Closed-form bounds for a C₁₃H₁₃ non-Kekulé triradical with one hexagon in the Hubbard model

The molecule is C₁₃H₁₃, with the SMILES [CH2]C(=C)C=C([CH2])c1cccc([CH2])c1. Its 13 carbons, numbered in that order, have one π orbital each, and the 13 bonds are 1–2–3, 4–5–6, 7–8–9–10–11–12, 2–4, 5–7, 7–13 and 11–13. The Hamiltonian is H = −t Σ hᵢⱼ + U Σ nᵢ↑nᵢ↓, where hᵢⱼ = Σσ (c†ᵢσ cⱼσ + h.c.) hops along a bond. Here t = 1 and U = 4, so energies are in units of t.

We bracket E₀, the lowest energy of this finite lattice model with 13 π electrons, from the bond graph and its spectrum. Working figures are rounded, while bounds come from interval arithmetic.

Bounds are rounded outwards (lower ones down, upper ones up), and working figures to the nearest. Gaps and percentages come from the printed bounds.

The graph is bipartite, with the seven atoms 1, 3, 4, 6, 7, 9 and 11 on one sublattice and six on the other, so by Lieb's theorem the ground state has spin 1/2. Its adjacency matrix A has three zero eigenvalues, and the others are ±x, where y = x² solves y⁵ − 13y⁴ + 61y³ − 127y² + 115y − 35 = 0. So x = 2.2725, 1.9021, 1.4924, 1.1756 and 0.7801. Dropping the repulsion gives E₀ ≥ −2Σx ≥ −15.246.

Langer and Mattis's bound splits H − 13 by spin, into two copies of Tσ + Σsᵢ(nᵢσ − ½), where Tσ is one spin's hopping and sᵢ = 2nᵢ,−σ − 1 = ±1 is conserved. With s the diagonal matrix of those signs, each is at least −½tr√(A² + 1 − (As + sA)). Changing sign on one sublattice reverses only the last term, so by concavity it can be dropped:
E₀ ≥ 13 − tr√(A² + 1) ≈ 13 − 2(2.4828 + 2.1489 + 1.7965 + 1.5434 + 1.2683) − 3×1 = −8.4798, and the certified bound is E₀ ≥ −8.480.

Counting closed walks avoids the eigenvalues. From tr A² = 26, Jensen's inequality gives E₀ ≥ 13 − 13√(2 + 1) ≥ −9.517. The graph has 13 bonds, 17 two-bond paths, 18 three-bond paths, four three-armed stars and one 6-cycle, so tr A⁴ = 2×13 + 4×17 = 94 and tr A⁶ = 2×13 + 12×17 + 6×18 + 12×4 + 12×1 = 398. The Gauss rule with these moments of y = x² has nodes at the roots of 13y² − 65y + 36, 0.63432 and 4.36568, with weights 8.24199 and 4.75801. It can only overestimate √(y + 1), whose fourth derivative is negative, so E₀ ≥ −8.559, which recovers 92% of the 1.037 that Jensen lost.

For upper bounds, let the two spins fill the negative levels of −A with opposite staggered potentials ±Δ. At Δ = 1.6, with ω = √(x² + Δ²), each eigenvalue ±x contributes −x²/ω to the hopping energy and Δ/ω to the total staggered moment.

x | eigenvalues | ω | x²/ω | Δ/ω
2.2725 | 2 | 2.779 | 1.858 | 0.576
1.9021 | 2 | 2.486 | 1.455 | 0.644
1.4924 | 2 | 2.188 | 1.018 | 0.731
1.1756 | 2 | 1.985 | 0.696 | 0.806
0.7801 | 2 | 1.780 | 0.342 | 0.899
0.0000 | 3 | 1.600 | 0.000 | 1.000

The hopping energy is −10.738, and the moment per atom is m = 0.7932. Each atom's double occupancy is (1 − mᵢ²)/4, and uneven moments only lower the total, so this spin-density wave's repulsion is at most 13(1 − m²) ≈ 4.821, and E₀ ≤ −5.917. A self-consistent unrestricted determinant reaches −5.998, with |n↑ − n↓| = 0.89 (1, 3, 12), 0.88 (6), 0.79 (4), 0.78 (13), 0.77 (8, 10), 0.76 (9), 0.68 (5, 7) and 0.67 (2, 11) on the atoms in brackets.

A product of singlets puts the six-electron ground state on the hexagon {7, 8, 9, 10, 11, 13} (at most −3.6687) and the two-electron one on 2–4 and 5–6 (2 − √8 = −0.8284 each), and leaves one electron on each of atoms 1, 3 and 12. The other five bonds average to zero, so E₀ ≤ −5.325.

With the unrestricted determinant, −8.480 ≤ E₀ ≤ −5.998, a gap of 41% of that state's binding energy from separate atoms. Redoing the closed-form constructions at other U gives:

U | E₀ ≥ | ≤ spin-density wave | ≤ product of singlets | gap to the best of these
0.5 | −14.055 | −13.720 | −10.806 | 2.4%
1 | −12.978 | −12.234 | −9.724 | 6.1%
2 | −11.144 | −9.518 | −7.881 | 17%
8 | −5.499 | −3.170 | −2.992 | 73%
16 | −3.088 | −1.614 | −1.552 | 91%